Lowest level of a quantum-well structure with 250 meV barriers

In this cross-section the outer rectangles reach to infinity. The inner columns are 3, 5 and 4 nm wide, and the inner rows, from the top, 4 and 6 nm high.

  1    2   [3]   4    5
 [6]  [7]  [8]  [9]  10
 11  [12]  13  [14]  15
 16   17   18   19   20

Brackets mark the well material, with V = 0 and effective mass m = 0.045. Elsewhere V = 250 meV and m = 0.08. Bound the lowest level E of −∇·c∇ + V in the plane, where c = (38.1/m) meV·nm², and its binding energy below the continuum of the quantum wells. Where is the coarse lower bound's slack?

Bounds, including those on the binding energy, are rounded outwards (lower ones down, upper ones up). Gaps and binding energies come from the printed bounds.

In meV and nm, c = 846.7 in the well and 476.3 outside. Motion along any one column or row costs at least that line's one-dimensional lowest level ε.

line | well widths | ε ≥
column 1, 6, 11, 16 | 4 nm | 107.4
column 2, 7, 12, 17 | 10 nm | 37.8
column 3, 8, 13, 18 | unbounded | 0
column 4, 9, 14, 19 | 10 nm | 37.8
column 5, 10, 15, 20 | no well | 250
row 1, 2, 3, 4, 5 | 5 nm | 86.6
row 6, 7, 8, 9, 10 | unbounded | 0
row 11, 12, 13, 14, 15 | 3 nm and 4 nm | 106.7
row 16, 17, 18, 19, 20 | no well | 250

The outermost lines put the continuum's edge between 86.681 and 86.682. With ε as the potential along the other axis, and the smaller c throughout, the adiabatic bound is E ≥ 32.5 by columns and 56.9 by rows. Hard walls around a 5 nm strip give E ≤ 846.7×π²/25 ≤ 334.3, too high to show binding.

Hersch's method gives each shared border its own number p, and adds p∫ψ² over that border to the energy on one side and −p∫ψ² on the other, which changes nothing in total. Each rectangle then separates into intervals with these Robin coefficients at their ends (c∂ψ/∂n + pψ = 0), and E is at least the lowest rectangle's level. The table gives each interval's two coefficients and its ground state, with rounded constants and coordinates measured within the rectangle, and adds up the exact levels, each rounded down.

rectangle | x ends: ground state | y ends: ground state | level ≥
1 | (open, −100): exp(0.210x) | (−260, open): exp(−0.546y) | 250 − 21.0 − 142.0 = 87.0
2 | (100, −260): cosh(0.563x + 0.39) | (−100, open): exp(−0.210y) | 250 − 151.1 − 21.0 = 77.9
3 | (260, 260): cos(0.311x − 0.78) | (−60, open): exp(−0.0709y) | 82.0 − 4.3 = 77.7
4 | (−260, 210): cosh(0.547(4−x) + 1.1) | (−110, open): exp(−0.231y) | 250 − 142.8 − 25.5 = 81.7
5 | (−210, open): exp(−0.441x) | (−190, open): exp(−0.399y) | 250 − 92.6 − 75.9 = 81.5
6 | (open, −130): exp(0.154x) | (210, 260): cos(0.341y − 0.63) | −20.0 + 98.2 = 78.2
7 | (130, −40): cos(0.159x − 0.77) | (150, 100): cos(0.258y − 0.60) | 21.5 + 56.3 = 77.8
8 | (40, 70): cos(0.156x − 0.29) | (220, 60): cos(0.262y − 0.78) | 20.6 + 57.9 = 78.5
9 | (−70, 320): sin(0.174(4−x) + 0.43) | (120, 110): cos(0.249y − 0.52) | 25.6 + 52.6 = 78.2
10 | (−320, open): exp(−0.672x) | (40, 190): cos(0.300y − 0.27) | 250 − 215.1 + 42.8 = 77.7
11 | (open, −190): exp(0.399x) | (150, −210): cosh(0.442y + 0.89) | 250 − 75.9 − 93.0 = 81.1
12 | (190, 140): cos(0.343x − 0.58) | (370, −150): sinh(0.151y + 0.36) | 99.5 − 19.4 = 80.1
13 | (−140, −130): cosh(0.382(5−x) − 0.89) | (140, −220): cosh(0.463y + 0.75) | 250 − 69.7 − 102.0 = 78.3
14 | (130, 290): cos(0.318x − 0.45) | (340, −120): sinh(0.0950y + 0.24) | 85.6 − 7.7 = 77.9
15 | (−290, open): exp(−0.609x) | (210, −40): sin(0.114y + 0.25) | 250 − 176.6 + 6.1 = 79.5
16 | (open, −240): exp(0.504x) | (open, −150): exp(0.315y) | 250 − 121.0 − 47.3 = 81.7
17 | (240, 210): cos(0.502x − 0.79) | (open, −370): exp(0.777y) | 250 + 120.2 − 287.5 = 82.7
18 | (−210, −210): cosh(0.514x − 1.3) | (open, −140): exp(0.294y) | 250 − 125.9 − 41.2 = 82.9
19 | (210, 190): cos(0.403x − 0.83) | (open, −340): exp(0.714y) | 250 + 77.2 − 242.8 = 84.4
20 | (−190, open): exp(−0.399x) | (open, −210): exp(0.441y) | 250 − 75.9 − 92.6 = 81.5

Hence E ≥ 77.7, set by rectangles 3 and 10. Subdividing tightens this. Each row below uses the optimal p on its grid for the lower bound, and Rayleigh–Ritz with piecewise biquadratic functions for the upper one. Those end in exponential tails.

parts per inner side | per open side | numbers p | lower | upper | gap/binding | time
1 | 1 | 31 | 78.49 | 87.32 | 175% | 9 ms
2 | 2 | 142 | 80.82 | 82.13 | 26% | 30 ms
4 | 4 | 604 | 81.41 | 81.67 | 5.2% | 70 ms
8 | 8 | 2488 | 81.583 | 81.650 | 1.3% | 0.3 s
16 | 17 | 10676 | 81.630 | 81.648 | 0.36% | 2.0 s

It binds by 5.033 to 5.052 meV (the table divides by the first), where the adiabatic bound allows 29.8 and the certificate 9.0.

With undivided rectangles, the best p makes all 20 levels equal, and their Lagrange multipliers act as probabilities. On the best trial state the 20 inequalities have a total slack of 81.648 − 78.49 ≈ 3.2. The shares, uncertified, are:

rectangle | multiplier | trial probability | slack
3 | 37.0% | 38.2% | 6.1%
8 | 18.9% | 19.4% | 6.1%
7 | 8.4% | 7.8% | 6.0%
9 | 7.8% | 7.1% | 7.7%
6 | 5.8% | 5.0% | 0.7%
2 | 4.3% | 4.8% | 23.5%
4 | 4.0% | 4.6% | 21.1%
14 | 4.0% | 3.6% | 3.7%
13 | 3.0% | 3.3% | 10.5%
12 | 3.6% | 3.0% | 3.0%
11 | 1.2% | 1.2% | 5.7%
1 | 0.8% | 0.9% | 4.5%
10 | 0.5% | 0.5% | 0.2%
5 | 0.1% | 0.1% | 0.6%
the other six together | 0.6% | 0.5% | 0.6%